Seven particles with a power-law potential: the lowest level of each permutation symmetry

Seven particles of equal mass move in the three-dimensional continuum at zero total momentum, with H = Σpᵢ²/2m + Σv(rᵢⱼ) over 21 pairs and v(r) = r³. Units are ħ = m = 1. Functions of their positions are sorted by Young diagrams, from the symmetric [7] to the antisymmetric [1,1,1,1,1,1,1]. Bound the bottom E of the spectrum for each diagram. Which orderings follow?

Bounds and ranges are rounded outwards (lower ends down, upper ends up). Gaps come from the printed numbers.

Pairs. At zero total momentum H is the sum over pairs of ap² + v with a = 2/7 (Hall–Post), so an even pair is above that operator's lowest even level, and an odd pair above its lowest odd one. These are at least 1.627 and 2.919. On average, even pairs outnumber odd ones by the diagram's content, Σ(column − row).
Stars. H is also half the sum, over each choice of a central particle, of the others moving independently around it in ap² + v with a = 1/6 (Lévy-Leblond). They must fill its levels as if each column of the diagram were one kind of fermion. Let Fₙ be the sum of the lowest n states; labels such as 1p count the levels within a partial wave. A column of length n then contributes [(7 − n)Fₙ + nFₙ₋₁]/2. The lowest states are at or above 1.177 (1s), 2.113 (1p ×3) and 3.122 (1d ×5).
diagram | content | even, odd pairs | pairs: E ≥
[7] | 21 | 21, 0 | 34.16
[6,1] | 14 | 17.5, 3.5 | 38.68
[5,2] | 9 | 15, 6 | 41.91
[5,1,1] | 7 | 14, 7 | 43.21
[4,3] | 6 | 13.5, 7.5 | 43.85
[4,2,1] | 3 | 12, 9 | 45.79
[4,1,1,1] | 0 | 10.5, 10.5 | 47.73
[3,3,1] | 1 | 11, 10 | 47.08
[3,2,2] | −1 | 10, 11 | 48.37
[3,2,1,1] | −3 | 9, 12 | 49.67
[3,1,1,1,1] | −7 | 7, 14 | 52.25
[2,2,2,1] | −6 | 7.5, 13.5 | 51.60
[2,2,1,1,1] | −9 | 6, 15 | 53.54
[2,1,1,1,1,1] | −14 | 3.5, 17.5 | 56.77
[1,1,1,1,1,1,1] | −21 | 0, 21 | 61.29
Stars beat pairs for none of these; for [1,1,1,1,1,1,1] they give 3.5 F₆ ≥ 48.16.

Upper bounds come from one determinant for each column, a product that has exactly that symmetry because the columns fill nested sets of oscillator orbitals, the lowest being exp(−r²/2s), filled in the order x, y, z, xx, xy, xz, yy, …. With Q quanta, their internal kinetic energy is (Q + 9)/2s, and their potential energy is a sum of Talmi integrals Iₖ, the means of v in the densities r²ᵏ exp(−r²/2s). As v is convex in r², any tangent α + λr² lies below it, and that solvable problem bounds E from the same side (envelope theory). The gap to the best lower bound is relative to the trial state's kinetic energy.
diagram | Q | ⟨V⟩ | s | E ≤ | envelope: E ≥ | gap
[7] | 0 | 21I₀ | 0.219 | 34.29 | 31.57 | 0.63%
[6,1] | 1 | (35/2)I₀ + (7/2)I₁ | 0.215 | 38.85 | 35.83 | 0.73%
[5,2] | 2 | (59/4)I₀ + (11/2)I₁ + (3/4)I₂ | 0.211 | 43.49 | 40.17 | 6.1%
[5,1,1] | 2 | 14I₀ + 7I₁ | 0.211 | 43.39 | 40.17 | 0.69%
[4,3] | 3 | (51/4)I₀ + 6I₁ + (9/4)I₂ | 0.208 | 48.20 | 44.59 | 13%
[4,2,1] | 3 | (23/2)I₀ + (17/2)I₁ + I₂ | 0.208 | 48.05 | 44.59 | 7.8%
[4,1,1,1] | 3 | (21/2)I₀ + (21/2)I₁ | 0.209 | 47.92 | 44.59 | 0.66%
[3,3,1] | 4 | (39/4)I₀ + (17/2)I₁ + (11/4)I₂ | 0.205 | 52.77 | 49.09 | 12%
[3,2,2] | 4 | 9I₀ + 10I₁ + 2I₂ | 0.206 | 52.69 | 49.09 | 11%
[3,2,1,1] | 4 | (33/4)I₀ + (23/2)I₁ + (5/4)I₂ | 0.206 | 52.60 | 49.09 | 9.3%
[3,1,1,1,1] | 5 | (27/4)I₀ + (109/8)I₁ − 2I₂ + (21/8)I₃ | 0.203 | 57.61 | 53.65 | 11%
[2,2,2,1] | 5 | 6I₀ + (25/2)I₁ + (5/2)I₂ | 0.204 | 57.26 | 53.65 | 11%
[2,2,1,1,1] | 6 | (81/16)I₀ + (231/16)I₁ − (33/16)I₂ + (57/16)I₃ | 0.2 | 62.41 | 58.28 | 11%
[2,1,1,1,1,1] | 7 | (25/8)I₀ + (67/4)I₁ − (35/8)I₂ + (11/2)I₃ | 0.198 | 67.27 | 62.98 | 11%
[1,1,1,1,1,1,1] | 9 | (157/8)I₁ − (31/4)I₂ + (73/8)I₃ | 0.195 | 77.03 | 72.54 | 9.7%

What follows. The bounds order 97 of the 105 pairs of diagrams, through chains of these steps: [7] is below [6,1]; [6,1] is below [5,2] and [5,1,1]; [5,2] and [5,1,1] are below [4,3], [4,2,1] and [4,1,1,1]; [4,3], [4,2,1] and [4,1,1,1] are below [3,3,1], [3,2,2] and [3,2,1,1]; [3,3,1], [3,2,2] and [3,2,1,1] are below [3,1,1,1,1] and [2,2,2,1]; [3,1,1,1,1] and [2,2,2,1] are below [2,2,1,1,1]; and more. Among them are [5,1,1] < [4,3], [4,1,1,1] < [3,3,1] and [4,1,1,1] < [3,2,2], where neither diagram comes from the other by moving boxes downwards. The step from [7] to [6,1] costs between 4.39 and 4.69.